Casimir inequalities for a spin-½ Heisenberg strip with six sites, one triangle and one pentagon per cell

Each cell n ∈ ℤ has spins aₙ, bₙ, cₙ, dₙ, fₙ and gₙ of length ½ (ħ = 1), and

H = Σₙ [2 (aₙ·bₙ + bₙ·cₙ + dₙ·gₙ) + aₙ·cₙ + cₙ·dₙ + gₙ·aₙ₊₁ + cₙ·fₙ + fₙ·aₙ₊₁].

Bound the ground-state energy per cell, e, in exact rationals by adding angular momenta.

Bounds and percentage ranges are rounded outwards (lower ends down, upper ends up). The gap and percentages come from the printed bounds.

Averaged over n, let x = ⟨aₙ·bₙ + bₙ·cₙ⟩/2, y = ⟨aₙ·cₙ⟩, z = ⟨cₙ·dₙ + gₙ·aₙ₊₁⟩/2, u = ⟨cₙ·fₙ + fₙ·aₙ₊₁⟩/2 and v = ⟨dₙ·gₙ⟩, so that e = 4x + y + 2z + 2u + 2v. A block here is two groups of spins, with one coupling inside each and one between them. The pairs in a group of total length A add up to [A(A + 1) − Σs(s + 1)]/2, and groups of lengths A ≥ B have a scalar product in [−B(A + 1), AB]. A block's lowest level, averaged over its images under the lattice's symmetries, is a linear inequality on the means, and a linear program combines these.

Single bonds give x ≥ −3/4, y ≥ −3/4, z ≥ −3/4, u ≥ −3/4 and v ≥ −3/4, so e ≥ −3 − 3/4 − 3/2 − 3/2 − 3/2 = −33/4 = −8.25.

Blocks of three spins:
- b₁·(a₁ + c₁) ≥ −½×(1 + 1), so x ≥ −1/2 (the last optimum had −3/4).
- (a₁ + b₁ + c₁)² ≥ 3/4 (spin ½ or more) puts its three pairs' sum at or above (3/4 − 3×3/4)/2, so 2x + y ≥ −3/4 (was −9/4).
- d₁·(c₁ + g₁) ≥ −½×(1 + 1), so z + v ≥ −1 (was −3/2).
- f₁·(c₁ + a₂) ≥ −½×(1 + 1), so u ≥ −1/2 (was −3/4).
Then e = 2x + (2x + y) + 2(z + v) + 2u ≥ −1 − 3/4 − 2 − 1 = −19/4 = −4.75. An optimal point is x = −1/2, y = 1/4, z = −1/4, u = −1/2, v = −3/4. Such blocks of four, five or six gain nothing in x, y, z, u and v alone.

Bring in the uncoupled p = ⟨dₙ·fₙ + fₙ·gₙ⟩/2 and q = ⟨cₙ·gₙ + dₙ·aₙ₊₁⟩/2, which must cancel in the end:
- With c₁ + f₁ + g₁ of length ½ or 3/2, 3 d₁·(c₁ + f₁ + g₁) + c₁·f₁ + c₁·g₁ + f₁·g₁ is at least −9/4 − 3/4 = −3 or −15/4 + 3/4 = −3, so 3z + u + 3v + 4p + q ≥ −3.
- (c₁ + d₁ + g₁)² ≥ 3/4 (spin ½ or more) puts its three pairs' sum at or above (3/4 − 3×3/4)/2, so z + v + q ≥ −3/4.
- With c₁ + f₁ of length 0 or 1, −2 g₁·(c₁ + f₁) + c₁·f₁ is at least 0 − 3/4 = −3/4 or −1 + 1/4 = −3/4, so u − 2p − 2q ≥ −3/4.
Then e = 2x + (2x + y) + (1/3)(3z + u + 3v + 4p + q) + (z + v + q) + u + (2/3)(u − 2p − 2q) ≥ −1 − 3/4 − 1 − 3/4 − 1/2 − 1/2 = −9/2 = −4.5. An optimal point is x = −1/2, y = 1/4, z = −1/8, u = −1/2, v = −3/4, p = 0, q = 1/8.

Bring in the uncoupled r = ⟨cₙ·aₙ₊₁⟩, which must cancel in the end:
- With c₁ + d₁ of length 0 or 1, −2 a₂·(c₁ + d₁) + c₁·d₁ is at least 0 − 3/4 = −3/4 or −1 + 1/4 = −3/4, so z − 2q − 2r ≥ −3/4.
- (c₁ + f₁ + a₂)² ≥ 3/4 (spin ½ or more) puts its three pairs' sum at or above (3/4 − 3×3/4)/2, so 2u + r ≥ −3/4.
Then e = 2x + (2x + y) + (2/15)(3z + u + 3v + 4p + q) + (6/5)(z + v + q) + (2/5)(z − 2q − 2r) + (4/15)(u − 2p − 2q) + (4/5)(2u + r) + (2/5)v ≥ −1 − 3/4 − 2/5 − 9/10 − 3/10 − 1/5 − 3/5 − 3/10 = −89/20 = −4.45. An optimal point is x = −1/2, y = 1/4, z = −3/20, u = −9/20, v = −3/4, p = 0, q = 3/20, r = 3/20.

All two-group blocks of up to six among seven consecutive spins (ordered a₁, b₁, c₁, d₁, f₁, g₁, a₂, …), with 21 unknowns, stay at −89/20. The uncoupled p, q and r were picked with hindsight, by trying subsets of the means in this program's certificate.

From above, take products of blocks in which two groups at full length are coupled to their least total spin. The projection theorem gives the moments, and a bond between blocks has their product. Periods of 1 and 2 cells were searched.
- Single spins, repeated every cell: point a₁, c₁, g₁ up and b₁, d₁, f₁ down. Then x = −1/4, y = 1/4, z = (−1/4 + 1/4)/2 = 0, u = −1/4 and v = −1/4, so e ≤ −7/4 = −1.75.
- Pairs, repeated every cell: couple a₁ with b₁ to a singlet, so that ⟨a₁·b₁⟩ = −3/4; likewise c₁ with f₁; likewise d₁ with g₁. Then x = (−3/4 + 0)/2 = −3/8, y = 0, z = 0, u = (−3/4 + 0)/2 = −3/8 and v = −3/4, so e ≤ −15/4 = −3.75.
- Up to five spins: nothing lower was found.

Numerically, weighted clusters of 13 spins certify e ≥ −4.124 (0.6 s for the best cluster tried), and a matrix-product state of bond dimension 32 certifies e ≤ −4.079 (2 s). The gap between the rational bounds −89/20 and −15/4 is 0.700, about 17% of |e| ≈ 4.079. By the numerical bounds, the rational lower bound's own error is 46 to 53% of that gap.

The matrix-product state has x = −0.458, y = 0.185, z = −0.088, u = −0.403, v = −0.725, p = −0.008, q = 0.079 and r = 0.128 (uncertified). Its excess over −89/20 is the sum of each inequality's slack times its multiplier:

inequality | slack | multiplier | product
x ≥ −1/2 | 0.042 | 2 | 0.084
2x + y ≥ −3/4 | 0.019 | 1 | 0.019
3z + u + 3v + 4p + q ≥ −3 | 0.205 | 2/15 | 0.027
z + v + q ≥ −3/4 | 0.016 | 6/5 | 0.019
z − 2q − 2r ≥ −3/4 | 0.248 | 2/5 | 0.099
u − 2p − 2q ≥ −3/4 | 0.205 | 4/15 | 0.055
2u + r ≥ −3/4 | 0.072 | 4/5 | 0.058
v ≥ −3/4 | 0.025 | 2/5 | 0.010

These products, from the rounded means, add up to 0.371.

With coupling J on the x and v bonds, e = 2Jx + y + 2z + 2u + Jv. Keep to coupled pairs. Other blocks then matter too:
- c₁·(d₁ + f₁) ≥ −½×(1 + 1), so z + u ≥ −1.
- c₁·(a₁ + d₁ + f₁) ≥ −½×(3/2 + 1), so y + z + u ≥ −5/4.
- c₁·(b₁ + d₁ + f₁) ≥ −½×(3/2 + 1), so x + z + u ≥ −5/4.

J | optimal x, y, z, u, v | e ≥
0 to 4/3 | −1/4, −1/4, −1/2, −1/2, −1/2 | −9/4 − J
4/3 to 4 | −1/2, 1/4, −1/4, −1/2, −3/4 | −5/4 − (7/4)J